Closed-form bounds for benzo[a]pyrene in the Hubbard model

The molecule is C₂₀H₁₂, with the SMILES c1ccc2c(c1)cc1ccc3cccc4ccc2c1c34. Its 20 carbons, numbered in that order, have one π orbital each, and the 24 bonds are 1–2–3–4–5–6, 7–8–…–20, 1–6, 4–18, 5–7, 8–19, 11–20 and 15–20. The Hamiltonian is H = −t Σ hᵢⱼ + U Σ nᵢ↑nᵢ↓, where hᵢⱼ = Σσ (c†ᵢσ cⱼσ + h.c.) hops along a bond. Here t = 1 and U = 3, so energies are in units of t.

We bracket E₀, the lowest energy of this finite lattice model with 20 π electrons, from the bond graph and its spectrum. Working figures are rounded, while bounds come from interval arithmetic.

Bounds are rounded outwards (lower ones down, upper ones up), and working figures to the nearest. Gaps and percentages come from the printed bounds, and a percentage after “at least” is rounded down.

The graph is bipartite, with the 10 atoms 1, 3, 5, 8, 10, 12, 14, 16, 18 and 20 on one sublattice and 10 on the other, so by Lieb's theorem the ground state has spin 0. Its adjacency matrix A has no zero eigenvalues, and the eigenvalues are ±x, where y = x² solves y¹⁰ − 24y⁹ + 240y⁸ − … + 81 = 0. So x = 2.5747, 2.2046, 1.8306, 1.7321, 1.3649, 1.2311, 1 (twice), 0.8018 and 0.3711. Dropping the repulsion gives E₀ ≥ −2Σx ≥ −28.222.

Langer and Mattis's bound splits H − 15 by spin, into two copies of Tσ + 0.75Σsᵢ(nᵢσ − ½), where Tσ is one spin's hopping and sᵢ = 2nᵢ,−σ − 1 = ±1 is conserved. With s the diagonal matrix of those signs, each is at least −½tr√(A² + 0.5625 − 0.75(As + sA)). Changing sign on one sublattice reverses only the last term, so by concavity it can be dropped:
E₀ ≥ 15 − tr√(A² + 0.5625) ≈ 15 − 2(2.6817 + 2.3287 + 1.9783 + 1.8875 + 1.5574 + 1.4416 + 2×1.2500 + 1.0979 + 0.8368) = −17.6198, and the certified bound is E₀ ≥ −17.620.

Counting closed walks avoids the eigenvalues. From tr A² = 48, Jensen's inequality gives E₀ ≥ 15 − 20√(12/5 + 0.5625) ≥ −19.424. The graph has 24 bonds, 36 two-bond paths, 55 three-bond paths, eight three-armed stars and five 6-cycles, so tr A⁴ = 2×24 + 4×36 = 192 and tr A⁶ = 2×24 + 12×36 + 6×55 + 12×8 + 12×5 = 966. The Gauss rule with these moments of y = x² has nodes at the roots of 64y² − 421y + 396, 1.1372 and 5.4409, with weights 14.1316 and 5.8684. It can only overestimate √(y + 0.5625), whose fourth derivative is negative, so E₀ ≥ −17.803, which recovers 90% of the 1.804 that Jensen lost.

For upper bounds, let the two spins fill the negative levels of −A with opposite staggered potentials ±Δ. At Δ = 0.8, with ω = √(x² + Δ²), each eigenvalue ±x contributes −x²/ω to the hopping energy and Δ/ω to the total staggered moment.

x | eigenvalues | ω | x²/ω | Δ/ω
2.5747 | 2 | 2.696 | 2.459 | 0.297
2.2046 | 2 | 2.345 | 2.073 | 0.341
1.8306 | 2 | 1.998 | 1.677 | 0.400
1.7321 | 2 | 1.908 | 1.572 | 0.419
1.3649 | 2 | 1.582 | 1.178 | 0.506
1.2311 | 2 | 1.468 | 1.032 | 0.545
1.0000 | 4 | 1.281 | 0.781 | 0.625
0.8018 | 2 | 1.133 | 0.567 | 0.706
0.3711 | 2 | 0.882 | 0.156 | 0.907

The hopping energy is −24.552, and the moment per atom is m = 0.5371. Each atom's double occupancy is (1 − mᵢ²)/4, and uneven moments only lower the total, so this spin-density wave's repulsion is at most 15(1 − m²) ≈ 10.673, and E₀ ≤ −13.879. A self-consistent unrestricted determinant reaches −13.920, with |n↑ − n↓| = 0.63 (7), 0.60 (12, 14), 0.59 (6, 9, 10, 16), 0.58 (3, 17), 0.57 (1, 2), 0.56 (13), 0.48 (4, 18) and 0.46 (5, 8, 11, 15, 19, 20) on the atoms in brackets.

The free determinant Φ can also be mixed with Σ(nᵢ↑ − ½)(nᵢ↓ − ½)Φ. Φ's bond orders pᵢⱼ = (sign A)ᵢⱼ run from 0.486 on 8–19 to 0.784 on 9–10. Before rounding, they have Σp⁴ = 3.3492 over all pairs and Σp³ = 5.2071 over bonds. By Wick's theorem the new state has norm² v = (20 + 2×3.3492)/16 = 1.6687, and lies (28.2218 + 2×5.2071)/(4v) = 5.7883 above Φ. This two-state mixture has about −13.2218 + 2.89415 − √(2.89415² + 9v), and gives E₀ ≤ −15.164.

A product of singlets puts the six-electron ground state on the hexagons {1, 2, 3, 4, 5, 6} and {11, 12, 13, 14, 15, 20} (at most −4.4333 each) and the two-electron one on 7–8, 9–10, 16–17 and 18–19 (1.5 − √6.25 = −1.0000 each). The other eight bonds average to zero, so E₀ ≤ −12.866.

With the two-state mixture, −17.620 ≤ E₀ ≤ −15.164, a gap of 16% of that state's binding energy from separate atoms. A matrix-product state of bond dimension 200 reaches −16.072, so at least 36% of that gap is on the upper side. The ground state is also a trial state at any other U′, with energy E₀ + (U′ − 3)D, where D = Σ⟨nᵢ↑nᵢ↓⟩. Langer and Mattis's bound is −23.792 at U′ = 1 and −12.250 at U′ = 6, so (−12.250 + 16.072)/3 ≤ D ≤ (−16.072 + 23.792)/2. The mean double occupancy D/20 therefore lies between 0.063 and 0.193.